Order of two Bloch levels at k = (0, 1, 0) in a body-centred orthorhombic lattice with space group Iba2

A particle in the infinite continuum has H = −∇² + V, with

V = −C₁ − C₂ − C₃
C₁ = cos x cos y
C₂ = sin x sin 2y cos z
C₃ = cos x cos y sin 2z

The coordinates are the phases bᵢ·r of the conventional cell's reciprocal basis, so ∇² = ∂x² + 0.75∂y² + 1.25∂z², with energies in units of ħ²b₁²/2m. Reciprocal vectors G = (h, j, l) have integer entries with h + j + l even, and |G|² = h² + 0.75j² + 1.25l².

At Bloch vector k = (0, 1, 0), sector A is even under (x, y, z) → (−x, y, z + π) and (x, −y, z + π). Sector B is even under (−x, y, z + π), and odd under (x, −y, z + π). Bound their lowest levels, E_A and E_B, and Δ = E_B − E_A.

Bounds and percentage ranges are rounded outwards (lower limits down, upper ones up). Percentages and bounds on Δ come from the printed numbers.

Term by term V ≥ −(1×1 + 1×1 + 1×1) = −3, and subdividing the cell proves V ≥ v = −2.01.

Sector A has symmetrized waves of kinetic energy 0.75, 1, 3, …, of which eleven are needed.

function | kinetic energy t | mean square
f₁ = cos y | 0.75 | 1/2
f₂ = cos x | 1 | 1/2
f₃ = sin x sin y cos z | 3 | 1/8
f₄ = cos x cos 2y | 4 | 1/4
f₅ = cos 2x cos y | 4.75 | 1/4
f₆ = cos y sin 2z | 5.75 | 1/4
f₇ = cos x sin 2z | 6 | 1/4
f₈ = sin 2x sin 2y cos z | 8.25 | 1/8
f₉ = sin x sin 3y cos z | 9 | 1/8
f₁₀ = cos x cos 2y sin 2z | 9 | 1/8
f₁₁ = cos 2x cos y sin 2z | 9.75 | 1/8

C₁f₁ = (1/2) f₂ + (1/2) f₄
C₂f₁ = (1/2) f₃ + (1/2) f₉
C₃f₁ = (1/2) f₇ + (1/2) f₁₀
Vf₁ = −0.5 f₂ − 0.5 f₃ − 0.5 f₄ − 0.5 f₇ − 0.5 f₉ − 0.5 f₁₀
C₁f₂ = (1/2) f₁ + (1/2) f₅
C₂f₂ = (1/2) f₈
C₃f₂ = (1/2) f₆ + (1/2) f₁₁
Vf₂ = −0.5 f₁ − 0.5 f₅ − 0.5 f₆ − 0.5 f₈ − 0.5 f₁₁

So f₁ has energy θ = 0.75, and squared couplings (after normalization) w₂ = 0.5² = 0.25, w₃ = 0.5²/4 = 0.0625, w₄ = 0.5²/2 = 0.125, w₇ = 0.5²/2 = 0.125, w₉ = 0.5²/4 = 0.0625 and w₁₀ = 0.5²/4 = 0.0625. Orthogonal to f₁ and f₂, H ≥ t + v ≥ 3 − 2.01 = 0.99. So E = 0.19 is a lower bound if the Schur complement of H − E on f₁ and f₂ is nonnegative. Each other function lowers that by at most the product of its couplings over t + v − E, which leaves 1/2 × [[a, b], [b, c]], with
a = 0.56 − 0.0625/0.8 − 0.125/1.8 − 0.125/3.8 − 0.125/6.8 ≥ 0.361
c = 0.81 − 0.125/2.55 − 0.125/3.55 − 0.0625/6.05 − 0.0625/7.55 ≥ 0.707
b = −0.5
As a > 0 and ac ≥ b², E_A ≥ 0.19. From above, f₁ + u f₂ has energy (0.75 − u + u²)/(1 + u²), and u = 0.78 gives E_A ≤ 0.36.

Sector B starts at t = 0.75, 3, 3, …, of which 14 are needed.

function | t | mean square
g₁ = sin y | 0.75 | 1/2
g₂ = sin x cos y cos z | 3 | 1/8
g₃ = cos x sin 2y | 4 | 1/4
g₄ = cos 2x sin y | 4.75 | 1/4
g₅ = sin 2x cos z | 5.25 | 1/4
g₆ = sin y sin 2z | 5.75 | 1/4
g₇ = sin 3y | 6.75 | 1/2
g₈ = sin x cos 3y cos z | 9 | 1/8
g₉ = cos x sin 2y sin 2z | 9 | 1/8
g₁₀ = cos 2x sin y sin 2z | 9.75 | 1/8
g₁₁ = cos 2x sin 3y | 10.75 | 1/4
g₁₂ = sin 3y sin 2z | 11.75 | 1/4
g₁₃ = cos 2x sin 3y sin 2z | 15.75 | 1/8
g₁₄ = sin 2x cos 4y cos z | 17.25 | 1/8

C₁g₁ = (1/2) g₃
C₂g₁ = (1/2) g₂ − (1/2) g₈
C₃g₁ = (1/2) g₉
Vg₁ = −0.5 g₂ − 0.5 g₃ + 0.5 g₈ − 0.5 g₉
C₁g₃ = (1/4) g₁ + (1/4) g₄ + (1/4) g₇ + (1/4) g₁₁
C₂g₃ = (1/4) g₅ − (1/4) g₁₄
C₃g₃ = (1/4) g₆ + (1/4) g₁₀ + (1/4) g₁₂ + (1/4) g₁₃
Vg₃ = −0.25 g₁ − 0.25 g₄ − 0.25 g₅ − 0.25 g₆ − 0.25 g₇ − 0.25 g₁₀ − 0.25 g₁₁ − 0.25 g₁₂ − 0.25 g₁₃ + 0.25 g₁₄

Here θ = 0.75, and w₂ = 0.5²/4 = 0.0625, w₃ = 0.5²/2 = 0.125, w₈ = 0.5²/4 = 0.0625 and w₉ = 0.5²/4 = 0.0625. Keeping g₁ and g₃, with E = 0.55 below 3 − 2.01:
a = 0.2 − 0.0625/0.44 − 0.125/6.44 ≥ 0.0385
c = 1.725 − 0.03125/2.19 − 0.03125/2.69 − 0.03125/3.19 − 0.0625/4.19 − 0.015625/7.19 − 0.03125/8.19 − 0.03125/9.19 − 0.015625/13.19 − 0.015625/14.69 ≥ 1.6627
b = −0.25
As a > 0 and ac ≥ b², E_B ≥ 0.55. From above, g₁ + u g₃ has energy (0.75 − 0.5 u + 2 u²)/(1 + 0.5 u²), and u = 0.15 gives E_B ≤ 0.712.

So far 0.19 ≤ Δ ≤ 0.522, which already puts A lower. Now let P project on a sector's n functions of least kinetic energy, listed above or not. Ritz's upper bound ignores the rest. Schur's lower bound keeps the couplings to them, but lowers V to −2.01 among them. Aronszajn's lowers W = V + 2.01 ≥ 0 to WP(PWP)⁻¹PW, and also bounds the second level, which Temple's inequality needs.

sector | n | Ritz (upper) | Schur | Aronszajn | Temple | (upper − best lower)/splitting | time
A | 1 | 0.75 | −1.15 | −1.03 | no bound | 444% | 5 ms
A | 4 | 0.35 | 0.23 | 0.23 | −0.09 | 30% | 5 ms
A | 10 | 0.286 | 0.262 | 0.263 | 0.135 | 5.7% | 5 ms
A | 23 | 0.26761 | 0.26722 | 0.26723 | 0.26275 | 0.095% | 7 ms
A | 51 | 0.267310 | 0.267269 | 0.267270 | 0.266494 | 0.010% | 13 ms
A | 113 | 0.26727249 | 0.26727244 | 0.26727244 | 0.26727099 | 1.2×10⁻⁵% | 36 ms
B | 1 | 0.75 | 0.51 | 0.53 | −0.56 | 55% | 5 ms
B | 3 | 0.73 | 0.61 | 0.61 | 0.54 | 30% | 5 ms
B | 7 | 0.685 | 0.662 | 0.663 | 0.621 | 5.5% | 6 ms
B | 16 | 0.66823 | 0.66765 | 0.66766 | 0.66553 | 0.14% | 7 ms
B | 36 | 0.667816 | 0.667739 | 0.667740 | 0.667254 | 0.019% | 10 ms
B | 82 | 0.66774831 | 0.66774761 | 0.66774761 | 0.66773912 | 0.00017% | 23 ms

Hence 0.40047512 ≤ Δ ≤ 0.40047587, and A is lower. Among all the levels at this k (uncertified), E_A is band 1 and E_B is band 2.

First-order perturbation theory gives Δ = 0, missing the splitting. Second order gives 0.75 − 0.25/0.25 − 0.0625/2.25 − 0.125/3.25 − 0.125/5.25 − 0.125/8.25 ≈ −0.355200 for A, which is provably too low, by about 155% of |Δ|. For B it gives 0.75 − 0.0625/2.25 − 0.125/3.25 − 0.125/8.25 ≈ 0.668609, which is provably too high, by 0.21% to 0.22% of |Δ|.

Against E_B ≈ 0.66775, at n = 7 the Ritz value, 0.68428, is 0.01653 too high and the Schur bound, 0.66298, is 0.00477 too low. The omitted part of the state has mean kinetic energy 8.8 and mean potential −0.3 (uncertified), where the bound assumes −2.01. Giving every omitted function the least of their kinetic energies, 5.75, makes the Schur bound 0.64155, which multiplies its error by 5.5. Using the floor −3 instead makes the Schur bound 0.65880, which multiplies its error by 1.9.